Bounds on the spread of a π₁ hole in o-quinone methide

o-Quinone methide, C₇H₆O, is the planar ring C(O)–C(CH₂)–CH–CH–CH–CH, numbered 1 to 6 in that order, with O7 on C1 and C8 on C2. The ring atoms lie on a circle in the yz plane, with z pointing from its centre to C1 and numbers increasing from +z towards +y, and outside bonds are radial (120° angles within substituents). It has C1–C2 = 1.51, C2–C3 = 1.46, C3–C4 = 1.36, C4–C5 = 1.45, C5–C6 = 1.36, C6–C1 = 1.47, C1–O7 = 1.23, C2–C8 = 1.35 and C–H = 1.09 Å. Ĥ is the Coulomb Hamiltonian of 8 π electrons (48 more are frozen) in 8 orbitals: π₁² π₂² π₃² π₄² of Hartree–Fock (RHF) in cc-pVDZ, and the 4 virtual π combinations closest to the STO-3G space. Its rounded integrals define a finite-basis problem, not the continuum one. Energies are in eV, with totals counted from E(RHF) = −343.417 Eh. The Fock levels are π₁ −15.00, π₂ −12.56 (28% on O7), π₃ −10.94, π₄ −8.41, π₅ 3.04 (28% on C8), π₆ 7.43 (29% on C1), π₇ 7.79 (27% on C5) and π₈ 12.40 (19% each on C1 and C2). Percentages are uncertified weights of orbitals on atoms and, below, of vectors in excitations i → a of the RHF determinant (only the largest are listed).

ψ is the lowest of 1764 ¹A′ states (in Cs). An electron is suddenly removed from π₁. Bound the probability F(t) that the ion is left less than t above ψ, from k Lanczos steps on the normalized hole state. Their diagonal and off-diagonal elements a_k and b_k are fixed by its first 2k energy moments (ψ comes from an untimed, verified diagonalization). Bounds are rounded outwards. Widths are taken from the printed bounds; other table entries, intermediate steps and diagnostics use unrounded values.

The π₁ spin orbital has occupation 0.9764, and its hole spreads over 2352 ²A″ states with mean a₁ = 15.744, against Koopmans' 15.00. The variance, b₁² = 3.457², is 11% π₁ π₄ → π₅, 9.7% π₂ π₄ → π₅ and 8.9% π₁ π₂ → π₅. By Cantelli, F(12) ≤ 3.457²/(3.457² + 3.744²) ≈ 0.461 and F(24) ≥ 8.256²/(3.457² + 8.256²) ≈ 0.850.

With a₂ = 22.976 and b₂ = 6.601, the orthonormal polynomials at t = 18 are p₁ = 2.256/3.457 = 0.6526 and p₂ = (−4.976×0.6526 − 3.457)/6.601 = −1.0157. So a line at 18 can hold at most 1/(1 + 0.6526² + 1.0157²) < 0.408. It does so when the Lanczos matrix is extended to 3×3 with the diagonal element 18 − 6.601×0.6526/(−1.0157) ≈ 22.2, which gives the rounded weights 0.5598 at 13.3, 0.4069 at 18 and 0.0333 at 29.7. By the Chebyshev–Markov–Stieltjes inequalities, its weight below t, without and with that line, encloses the true one: F(18) is in [0.559, 0.967]. No gap is needed.

The chain goes on with (a, b) = (29.1, 10.4), (36.4, 12.9), …, and 32 steps take 180 ms. The table bounds F(t), and its last row the most that any cell of a fine partition of the energy axis can hold:
t | k = 1 | k = 2 | k = 4 | k = 8 | k = 16 | k = 32
12 | [0, 0.461] | [0, 0.264] | [0, 0.120] | [0, 0.071] | [0, 0.035] | [0.001, 0.025]
14 | [0, 0.798] | [0, 0.781] | [0.011, 0.745] | [0.081, 0.678] | [0.177, 0.615] | [0.376, 0.536]
15 | [0, 0.956] | [0.023, 0.920] | [0.237, 0.820] | [0.314, 0.774] | [0.416, 0.701] | [0.485, 0.613]
16 | [0.005, 1] | [0.212, 0.944] | [0.426, 0.868] | [0.470, 0.835] | [0.524, 0.791] | [0.567, 0.758]
17 | [0.116, 1] | [0.418, 0.957] | [0.532, 0.913] | [0.573, 0.886] | [0.617, 0.857] | [0.692, 0.812]
18 | [0.298, 1] | [0.559, 0.967] | [0.605, 0.949] | [0.651, 0.926] | [0.717, 0.888] | [0.757, 0.863]
20 | [0.602, 1] | [0.712, 0.985] | [0.735, 0.978] | [0.785, 0.963] | [0.820, 0.948] | [0.847, 0.927]
24 | [0.850, 1] | [0.851, 1] | [0.903, 0.994] | [0.919, 0.988] | [0.941, 0.976] | [0.955, 0.968]
any one line | ≤ 1 | ≤ 0.91 | ≤ 0.74 | ≤ 0.61 | ≤ 0.51 | ≤ 0.46

Diagonalization (uncertified) finds the main lines 0.082 at 12.84 (44% π₄² → π₅), 0.41 at 13.53 (39% π₁ hole), 0.078 at 15.44 (17% π₃ π₄ → π₅) and 0.084 at 17.20 (11% π₁ π₄ → π₅). The widest interval left, at t = 16, is 0.56 eV from the line at 15.44. At k = 32, the moments prove that no state of the ion holds half of the π₁ hole, so the orbital picture fails for it.

For each hole, the same bounds on F at a window's two ends bound the weight in it:
hole | occupation | a₁ | b₁ | k | heaviest Ritz line | window | weight in it
π₁ | 0.976 | 15.74 | 3.46 | 32 | 0.295 at 13.70 | 12 to 16 | [0.543, 0.756]
π₂ | 0.969 | 13.29 | 3.56 | 32 | 0.680 at 11.69 | 10 to 14 | [0.803, 0.808]
π₃ | 0.965 | 11.49 | 2.58 | 32 | 0.870 at 10.79 | 9 to 13 | [0.894, 0.941]
π₄ | 0.945 | 9.29 | 3.13 | 32 | 0.936 at 8.58 | 7 to 11 | [0.936, 0.938]